Casimir bounds for Cu₁₃ as a 13-site fragment of the body-centred cubic lattice

All 13 sites are Cu²⁺ (s = 1/2). H = Σ J Sᵢ·Sⱼ over 15 bonds (model values, cm⁻¹):
J = 60 on 1–2, 1–3, 2–4, 3–4, 4–6, 5–8, 5–9, 6–9, 6–11, 7–10, 7–11, 8–12, 9–12, 10–13, 11–13
Bound E₀, the lowest of its 8192 energies, by splitting H into solvable pieces.

Bounds are rounded outwards (lower ones down, upper ones up). Gaps, the slack and its shares come from the printed numbers.

If H is a sum of pieces, E₀ is at least the sum of their lowest eigenvalues. S(A) sums the spins on the sites A, so S(A)² = Σ s(s+1) + 2Σ Sᵢ·Sⱼ. Two such spins of sizes a and b, coupled to c (written a ⊗ b → c), have S(A)·S(B) = [c(c+1) − a(a+1) − b(b+1)]/2. Images are under the 48 symmetries generated by (7 13), (5 7)(8 10)(9 11)(12 13), (2 3) and (1 8)(2 5)(3 12)(4 9).

Minimizing each bond, E₀ ≥ −15×60×(1/2)×(1/2 + 1) = −675. That would need S₄·S(2,3,6) = −3×0.75 = −2.25, below its minimum −1.25.

A star is a site with some of its neighbours. A linear program shares the couplings among stars:
  60 S₄·S(2,3,6) ≥ −60×(1/2)×(3/2 + 1) = −75; likewise S₉·S(5,6,12) and S₁₁·S(6,7,13)
  60 S₁·S(2,3) ≥ −60×(1/2)×(1 + 1) = −60; likewise S₈·S(5,12) and S₁₀·S(7,13)
So E₀ ≥ −3×75 − 3×60 = −405. Bicliques such as S(1,4)·S(2,3) gain nothing.

Any state's mean energy bounds E₀ from above. A collinear state with 2, 3, 5, 6, 7, 12, 13 down satisfies every bond and gives −15×15 = −225. In a coupled state Sᵢ acts as gᵢS(A) (projection theorem), with g = 1 at first. Joining A to B adds the energy K times the product S(A)·S(B), where K = Σ J gᵢgⱼ over the bonds between them:
  Align S(1,4) to 1: g = 1/2.
  Align S(2,3) to 1: g = 1/2.
  Align S(5,12) to 1: g = 1/2.
  Align S(7,13) to 1: g = 1/2.
  Align S(10,11) to 1: g = 1/2.
  S(1,4) with S(2,3), 1 ⊗ 1 → 0: product (0 − 2 − 2)/2 = −2, K = 4×60×(1/2)×(1/2) = 60, energy −120.
  S(7,13) with S(10,11), 1 ⊗ 1 → 0: product (0 − 2 − 2)/2 = −2, K = 4×60×(1/2)×(1/2) = 60, energy −120.
  S(5,12) with S₈, 1 ⊗ 1/2 → 1/2: product (0.75 − 2 − 0.75)/2 = −1, K = 2×60×(1/2) = 60, energy −60; g scales by (2 − 1)/0.75 = 4/3 and −1/3.
  S(5,8,12) with S₆, 1/2 ⊗ 1/2 → 1: product (2 − 0.75 − 0.75)/2 = 0.25, K = 0, energy 0; g scales by 1/2 and 1/2.
  S(5,6,8,12) with S₉, 1 ⊗ 1/2 → 1/2: product (0.75 − 2 − 0.75)/2 = −1, K = 2×60×(1/3) + 60×(1/2) = 70, energy −70.
So E₀ ≤ −2×120 − 60 − 70 = −370, with S = 1/2 carried by S(5,6,8,9,12).

method | certified E₀ | relative gap to −389.65
15 bonds | ≥ −675.00 | 73%
+ 25 stars | ≥ −405.00 | 3.9%
+ 3 bicliques | ≥ −405.00 | 3.9%
+ mixtures of S(A)², S(B)², S(A)·S(B) on pairs, ≤ 6 connected sites, stars or bicliques (<0.1 s) | ≥ −405.00 | 3.9%
SDP, ⟨O†O⟩ ≥ 0 for O linear in the spins (13 moments, <0.1 s) | ≥ −675.01 | 73%
SDP, O quadratic (177 moments, 0.2 s) | ≥ −390.74 | 0.28%
collinear | ≤ −225.00 | 42%
coupled | ≤ −370.00 | 5.0%
diagonalization (blocks ≤ 572, 0.2 s) | −389.66 to −389.65 | 0

Uncertified ⟨Sᵢ·Sⱼ⟩, averaged over images, in the ground state (coupled state in brackets): −0.496 (−0.500) on 1–2, −0.440 (−0.444) on 2–4, −0.292 (−0.167) on 4–6. The last split's slack, −389.65 + 405 = 15.35, divides among its pieces by how far their means in that state (from unrounded correlations) exceed their minima:
piece | mean | minimum | share with images
60 S₄·S(2,3,6) | −70.35 | −75 | 91%
60 S₁·S(2,3) | −59.53 | −60 | 9%

Diagonalization finds S = 1/2 for the ground state. It puts other total spins, led by 3/2, above −329.74, so at least 59.91 cm⁻¹ higher.